Temple's inequality for a hindered plane rotor

(a) A plane rotor has H = −d²/dθ² + V with V = (1/10) cos θ − (1/20) cos 3θ, on 2π-periodic functions and in units of its rotational constant. E₀ is its lowest energy among states odd in θ. Enclose E₀ from the mean and variance of H in simple states, with a proved bound on the next level.
(b) As in (a), with V = cos θ − (1/20) cos 3θ.
(c) As in (a), with V = 2 cos θ − (1/20) cos 3θ.

Bounds are rounded outwards (lower ones down, upper ones up), and energy variances are rounded up. Gaps and percentages come from the rounded numbers as printed.

(a) Writing ψ = f(θ) sin θ turns H into −∇² + V on f, where ∇²f = f″ + 2f′ cot θ, with weight sin²θ, and V gains the constant 1. With c = cos θ ∈ [−1, 1] and the constant 1 included, V = −c³/5 + c/4 + 1.

Let E₁ be the next level in this sector. Without V, level n is n(n + 2). Since
  V − 7/8 = −c³/5 + c/4 + 1/8 = (c + 5/8)²(1/4 − c/5) + (c/64 + 7/256) ≥ 0
min–max gives E₁ ≥ 3 + 7/8 = 31/8.

If E₁ ≥ ρ, then (H − E₀)(H − ρ) ≥ 0, so a state of mean energy η < ρ and variance σ² gives Temple's bounds η − σ²/(ρ − η) ≤ E₀ ≤ η. Take ρ = 31/8.

For f = 1 − c/15, (H − 1)f = c⁴/75 − c³/5 − c²/60 + c/20. Averaging over the normalized measure, ⟨cⁿ⁺²⟩/⟨cⁿ⟩ = (n + 1)/(n + 4) and odd moments vanish, so ⟨c²⟩ = 1/4, ⟨c⁴⟩ = 1/8, ⟨c⁶⟩ = 5/64 and ⟨c⁸⟩ = 7/128. Then
  ‖f‖² = ⟨c²/225 − 2c/15 + 1⟩ = 1/900 + 1 = 901/900
  (f, (H − 1)f) = ⟨−c⁵/1125 + 2c⁴/75 − 179c³/900 − c²/50 + c/20⟩ = 1/300 − 1/200 = −1/600
  ‖(H − 1)f‖² = ⟨c⁸/5625 − 2c⁷/375 + 89c⁶/2250 + c⁵/125 − 71c⁴/3600 − c³/600 + c²/400⟩ = 7/720000 + 89/28800 − 71/28800 + 1/1600 = 907/720000
so η = 1 + (−1/600)/(901/900) = 1799/1802 and σ² = (907/720000)/(901/900) − (3/1802)² < 0.00126. Thus E₀ ≥ 1799/1802 − 0.00126/(31/8 − 1799/1802) > 0.99789.

So 0.99789 ≤ E₀ ≤ 0.99834, a gap of 0.041% of the height above the bottom of the well (1.11). Numerically (uncertified) E₀ ≈ 0.998084. On the same scale the lower bound misses it by 0.017%, and the upper by 0.023%. By Eckart's inequality this state has a squared overlap of at least (ρ − η)/(ρ − E₀) ≥ (20735/7208)/(31/8 − 0.99789) ≥ 0.99984 with the true one.

(b) With c = cos θ ∈ [−1, 1] and the constant 1 included, V = −c³/5 + 23c/20 + 1.

Without V, level n is n(n + 2). Since
  V − 1/20 = −c³/5 + 23c/20 + 19/20 = (c + 1)[(c + 1)(2/5 − c/5) + 11/20] ≥ 0
min–max gives E₁ ≥ 3 + 1/20 = 61/20.

Take ρ = 61/20.

For f = 1 − c/3, (H − 1)f = c⁴/15 − c³/5 − 23c²/60 + 3c/20. Averaging over the normalized measure, ⟨cⁿ⁺²⟩/⟨cⁿ⟩ = (n + 1)/(n + 4) and odd moments vanish, so ⟨c²⟩ = 1/4, ⟨c⁴⟩ = 1/8, ⟨c⁶⟩ = 5/64 and ⟨c⁸⟩ = 7/128. Then
  ‖f‖² = ⟨c²/9 − 2c/3 + 1⟩ = 1/36 + 1 = 37/36
  (f, (H − 1)f) = ⟨−c⁵/45 + 2c⁴/15 − 13c³/180 − 13c²/30 + 3c/20⟩ = 1/60 − 13/120 = −11/120
  ‖(H − 1)f‖² = ⟨c⁸/225 − 2c⁷/75 − c⁶/90 + 13c⁵/75 + 313c⁴/3600 − 23c³/200 + 9c²/400⟩ = 7/28800 − 1/1152 + 313/28800 + 9/1600 = 457/28800
so η = 1 + (−11/120)/(37/36) = 337/370 and σ² = (457/28800)/(37/36) − (33/370)² < 0.00749. Thus E₀ ≥ 337/370 − 0.00749/(61/20 − 337/370) > 0.9073.

So 0.9073 ≤ E₀ ≤ 0.9109, a gap of 0.19% of the height above the bottom of the well (1.86). Numerically (uncertified) E₀ ≈ 0.90988. On the same scale the lower bound misses it by 0.14%, and the upper by 0.055%. By Eckart's inequality this state has a squared overlap of at least (ρ − η)/(ρ − E₀) ≥ (1583/740)/(61/20 − 0.9073) ≥ 0.9983 with the true one.

(c) With c = cos θ ∈ [−1, 1] and the constant 1 included, V = −c³/5 + 43c/20 + 1.

Without V, level n is n(n + 2). Since
  V + 19/20 = −c³/5 + 43c/20 + 39/20 = (c + 1)[(c + 1)(2/5 − c/5) + 31/20] ≥ 0
min–max gives E₁ ≥ 3 − 19/20 = 41/20.

Take ρ = 41/20.

For f = 1 − 2c/3, (H − 1)f = 2c⁴/15 − c³/5 − 43c²/30 + 3c/20. Averaging over the normalized measure, ⟨cⁿ⁺²⟩/⟨cⁿ⟩ = (n + 1)/(n + 4) and odd moments vanish, so ⟨c²⟩ = 1/4, ⟨c⁴⟩ = 1/8, ⟨c⁶⟩ = 5/64 and ⟨c⁸⟩ = 7/128. Then
  ‖f‖² = ⟨4c²/9 − 4c/3 + 1⟩ = 1/9 + 1 = 10/9
  (f, (H − 1)f) = ⟨−4c⁵/45 + 4c⁴/15 + 34c³/45 − 23c²/15 + 3c/20⟩ = 1/30 − 23/60 = −7/20
  ‖(H − 1)f‖² = ⟨4c⁸/225 − 4c⁷/75 − 77c⁶/225 + 46c⁵/75 + 359c⁴/180 − 43c³/100 + 9c²/400⟩ = 7/7200 − 77/2880 + 359/1440 + 9/1600 = 11/48
so η = 1 + (−7/20)/(10/9) = 137/200 and σ² = (11/48)/(10/9) − (63/200)² < 0.108. Thus E₀ ≥ 137/200 − 0.108/(41/20 − 137/200) = 11027/18200 > 0.605879.

For f = 1 − 2c/3 + c²/6, (H − 1)f = −c⁵/30 + 2c⁴/15 + 19c³/120 − c²/10 + 3c/20 − 1/3. With ⟨c¹⁰⟩ = 21/512 as well,
  ‖f‖² = ⟨c⁴/36 − 2c³/9 + 7c²/9 − 4c/3 + 1⟩ = 1/288 + 7/36 + 1 = 115/96
  (f, (H − 1)f) = ⟨−c⁷/180 + 2c⁶/45 − 23c⁵/240 + c⁴/90 + c³/4 − 23c²/90 + 67c/180 − 1/3⟩ = 1/288 + 1/720 − 23/360 − 1/3 = −113/288
  ‖(H − 1)f‖² = ⟨c¹⁰/900 − 2c⁹/225 + 13c⁸/1800 + 11c⁷/225 − 167c⁶/14400 + 11c⁵/360 − 113c⁴/3600 − 61c³/450 + 107c²/1200 − c/10 + 1/9⟩ = 7/153600 + 91/230400 − 167/184320 − 113/28800 + 107/4800 + 1/9 = 13211/102400
so η = 1 + (−113/288)/(115/96) = 232/345 and σ² = (13211/102400)/(115/96) − (113/345)² < 0.000419. Thus E₀ ≥ 232/345 − 0.000419/(41/20 − 232/345) > 0.672159.

So 0.672159 ≤ E₀ ≤ 0.672464, a gap of 0.012% of the height above the bottom of the well (2.62). Numerically (uncertified) E₀ ≈ 0.6724320. On the same scale the lower bounds 0.605879 and 0.672159 miss it by 2.5% and 0.010%, and the upper bounds 0.685000 and 0.672464 by 0.48% and 0.0012%. By Eckart's inequality the last state has a squared overlap of at least (ρ − η)/(ρ − E₀) ≥ (1901/1380)/(41/20 − 0.672159) ≥ 0.99977 with the true one.